Traces of powers of H for the cluster model in a field on a triangle

Each site has a spin ½ with Pauli matrices X, Y, Z, and a string is a product of these. From symmetries and four moments of the spectrum, bound the lowest eigenvalue E₀ of
  (a) H = −X₁Z₂Z₃ − Z₁X₂Z₃ − Z₁Z₂X₃ − X₁ − X₂ − X₃
  (b) H = −3X₁Z₂Z₃ − 3Z₁X₂Z₃ − 3Z₁Z₂X₃ − 2X₁ − 2X₂ − 2X₃

Bounds are rounded outwards (lower ones down, upper ones up). Percentages come from the rounded numbers as printed.

(a) Let τ be the trace divided by 8, which picks out the constant term. Then τ(H) = 0 and τ(H²) = 1 + 1 + 1 + 1 + 1 + 1 = 6. The commuting pairs give
  2(−X₁Z₂Z₃)(−Z₁X₂Z₃) = 2Y₁Y₂
  2(−X₁Z₂Z₃)(−Z₁Z₂X₃) = 2Y₁Y₃
  2(−X₁Z₂Z₃)(−X₁) = 2Z₂Z₃
  2(−Z₁X₂Z₃)(−Z₁Z₂X₃) = 2Y₂Y₃
  2(−Z₁X₂Z₃)(−X₂) = 2Z₁Z₃
  2(−Z₁Z₂X₃)(−X₃) = 2Z₁Z₂
  2(−X₁)(−X₂) = 2X₁X₂
  2(−X₁)(−X₃) = 2X₁X₃
  2(−X₂)(−X₃) = 2X₂X₃
so H² = 6 + 2Y₁Y₂ + 2Y₁Y₃ + 2Z₂Z₃ + 2Y₂Y₃ + 2Z₁Z₃ + 2Z₁Z₂ + 2X₁X₂ + 2X₁X₃ + 2X₂X₃. Pairing equal strings, τ(H³) = 0 and τ(H⁴) = 6² + 2² + 2² + 2² + 2² + 2² + 2² + 2² + 2² + 2² = 72.

By Samuelson's inequality, a value taken by a fraction w of a list is within √(variance·(1/w − 1)) of its mean. With w = 1/8, E₀ ≥ −√(6·7) = −√42 ≥ −6.4808.

The string Z₁Z₂Z₃ anticommutes with every term, so −E₀ is a level of equal multiplicity, and E₀² fills at least 1/4 of the spectrum of H². For H², the variance is τ(H⁴) − τ(H²)². Here the mean is 6 and the variance is 72 − 36 = 36. So E₀² ≤ 6 + √(36·3) = 6 + 6√3, and E₀ ≥ −4.0488.

The best mixed state proportional to (H − b)² has as its energy the lower root of τ(H²)x² − τ(H³)x − τ(H²)². From 6x² − 36 = 0, E₀ ≤ −√6 ≤ −2.4494. To do better, take the state (unnormalized, with Z = 1 on ↑):
  5|↑↑↑⟩ + 3|↑↑↓⟩ + 3|↑↓↑⟩ + 3|↓↑↑⟩ on sites 1, 2 and 3, with ⟨X₁⟩ = ⟨X₂⟩ = ⟨X₃⟩ = ⟨X₁Z₂Z₃⟩ = ⟨Z₁X₂Z₃⟩ = ⟨Z₁Z₂X₃⟩ = 15/26
This gives ⟨H⟩ = −15/26 − 15/26 − 15/26 − 15/26 − 15/26 − 15/26 = −45/13 ≤ −3.4615.

Hence −4.0488 ≤ E₀ ≤ −3.4615, a gap of 17% of the trial energy's depth below the spectrum's mean (at 0). Numerically (uncertified) E₀ ≈ −3.4641, so the lower bound has over 99% of the slack.

(b) Here τ(H²) = 9 + 9 + 9 + 4 + 4 + 4 = 39. The commuting pairs give
  2(−3X₁Z₂Z₃)(−3Z₁X₂Z₃) = 18Y₁Y₂
  2(−3X₁Z₂Z₃)(−3Z₁Z₂X₃) = 18Y₁Y₃
  2(−3X₁Z₂Z₃)(−2X₁) = 12Z₂Z₃
  2(−3Z₁X₂Z₃)(−3Z₁Z₂X₃) = 18Y₂Y₃
  2(−3Z₁X₂Z₃)(−2X₂) = 12Z₁Z₃
  2(−3Z₁Z₂X₃)(−2X₃) = 12Z₁Z₂
  2(−2X₁)(−2X₂) = 8X₁X₂
  2(−2X₁)(−2X₃) = 8X₁X₃
  2(−2X₂)(−2X₃) = 8X₂X₃
so H² = 39 + 18Y₁Y₂ + 18Y₁Y₃ + 12Z₂Z₃ + 18Y₂Y₃ + 12Z₁Z₃ + 12Z₁Z₂ + 8X₁X₂ + 8X₁X₃ + 8X₂X₃. Pairing equal strings, τ(H³) = 0 and τ(H⁴) = 39² + 18² + 18² + 12² + 18² + 12² + 12² + 8² + 8² + 8² = 3117.

With w = 1/8, E₀ ≥ −√(39·7) = −√273 ≥ −16.5228.

The string Z₁Z₂Z₃ anticommutes with every term, so E₀² fills at least 1/4 of the spectrum of H². Here the mean is 39 and the variance is 3117 − 1521 = 1596. So E₀² ≤ 39 + √(1596·3) = 39 + 6√133, and E₀ ≥ −10.4018.

From 39x² − 1521 = 0, E₀ ≤ −√39 ≤ −6.2449. To do better, take the state:
  3|↑↑↑⟩ + 2|↑↑↓⟩ + 2|↑↓↑⟩ − 2|↑↓↓⟩ + 2|↓↑↑⟩ − 2|↓↑↓⟩ − 2|↓↓↑⟩ − 3|↓↓↓⟩ on sites 1, 2 and 3, with ⟨X₁⟩ = ⟨X₂⟩ = ⟨X₃⟩ = 4/21, ⟨X₁Z₂Z₃⟩ = ⟨Z₁X₂Z₃⟩ = ⟨Z₁Z₂X₃⟩ = 20/21
This gives ⟨H⟩ = −3·(20/21) − 3·(20/21) − 3·(20/21) − 2·(4/21) − 2·(4/21) − 2·(4/21) = −68/7 ≤ −9.7142.

Hence −10.4018 ≤ E₀ ≤ −9.7142, a gap of 7.1% of the trial energy's depth below the spectrum's mean (at 0). Numerically E₀ ≈ −9.7178, so the lower bound has over 99% of the slack.